Random pinning in a harmonic zigzag chain: the zero-point energy

Atoms of mass 1 on the infinite zigzag chain (short bonds join i to i + 1, and long bonds i to i + 2) have one displacement x each. A site has 2 short bonds and 2 long bonds. A bond costs ½K(x_i − x_j)², with K = 4 (short) and 1 (long), and each site has a tether 8x². Independently, with probability 1/3, each tether has its stiffness multiplied by 16.
Bound the quantum ground-state energy per atom, e, with ħ = 1.

Bounds and ranges, including those in percent, are rounded outwards (lower ends down, upper ends up). Gaps and other percentages come from the printed bounds.

Let ξ = 1 or 16 be the factor on a tether's stiffness, so that ξ_k = ⟨ξᵏ⟩ = 6, 86, 1366, 21846. With D the force-constant matrix in mass-weighted coordinates, e = ½ tr √D per atom. This is 2.532093 to 2.532094 if every ξ = 1, and 8.154260 to 8.154261 if every ξ = 16. It is jointly concave in the ξ's and, as a trace norm, jointly convex in their square roots. By Jensen's inequality, the uniform crystal with ξ = 6 gives e ≤ 5.146, and that with ξ = 4 = ⟨√ξ⟩² gives e ≥ 4.297. Raising one ξ lowers D^(−1/2), and with it the slope of e in any other, so e is also concave in the probability. Two pure domains thus give e ≥ 2/3 × 2.532093 + 1/3 × 8.154260 ≥ 4.406.

At most μ₀ = 1 mode per atom can have ω > 0. The moments μ_k = tr Dᵏ per atom are sums over closed walks on the atoms. Staying has the weight (10 + 16ξ)/m, and stepping along a bond −K/m. Using one tether j times brings a factor ξ_j:
μ₁ = 10 + 16ξ₁ = 106
μ₂ = 134 + 320ξ₁ + 256ξ₂ = 24070
μ₃ = 1924 + 6432ξ₁ + 7680ξ₂ + 4096ξ₃ = 6296132
μ₄ = 28486 + 123136ξ₁ + 188416ξ₂ + 17408ξ₁² + 163840ξ₃ + 65536ξ₄ = 1673102662

Now 2e sums ω over the modes, and μ_k sums ω²ᵏ. By Hölder's inequality, e ≤ ½√(μ₀μ₁) ≤ 5.1479 and e ≥ ½√(μ₁³/μ₂) ≥ 3.5171. Polynomials that are nonnegative for ω ≥ 0 and have no odd power beyond ω, summed over the modes, do better:
(ω − 5)²(ω − 16)²(ω² + 42ω + 521) = ω⁶ − 642ω⁴ + 178401ω² − 1481760ω + 3334400 ≥ 0, so 2963520e ≤ 3334400μ₀ + 178401μ₁ − 642μ₂ + μ₃, or e ≤ 4.4165.
ω(ω − 5)²(ω − 16)²(521ω³ + 21882ω² + 306721ω + 1481760) = 521ω⁸ − 299202ω⁶ + 51916281ω⁴ − 3015699200ω² + 9483264000ω ≥ 0, so 18966528000e ≥ 3015699200μ₁ − 51916281μ₂ + 299202μ₃ − 521μ₄, or e ≥ 4.3322.

Such polynomials with n double roots need the moments up to μ_2n, and the best roots are Gauss nodes. The moments are exact, from an expansion in the fluctuations of ξ with the listed number of terms.
n | μ_2n/μ_(2n−1) | terms | e ≥ | e ≤ | gap/upper bound | seconds from n − 1 to n
2 | 266 | 18 | 4.3883 | 4.4143 | 0.59% | 0.003
3 | 266 | 50 | 4.3967 | 4.4113 | 0.33% | 0.003
4 | 266 | 126 | 4.40884 | 4.40924 | 0.0091% | 0.003
5 | 266 | 297 | 4.408976 | 4.409220 | 0.0055% | 0.006
6 | 267 | 681 | 4.409193 | 4.409201 | 0.00018% | 0.008
In all, 4.409193 ≤ e ≤ 4.409201.

The random mixture lies 0.069% to 0.070% above two pure domains. At other probabilities, with n = 15:
probability | μ₁ | μ₂ | e ≥ | e ≤ | excess over domains
0.1 | 50 | 7718 | 3.095567 | 3.095568 | 0.040% to 0.041%
0.25 | 86 | 18230 | 3.940224 | 3.940225 | 0.065% to 0.066%
0.5 | 146 | 35750 | 5.346567 | 5.346568 | 0.063% to 0.064%
0.75 | 206 | 53270 | 6.751216 | 6.751217 | 0.036% to 0.038%
0.9 | 242 | 63782 | 7.593229 | 7.593230 | 0.015% to 0.016%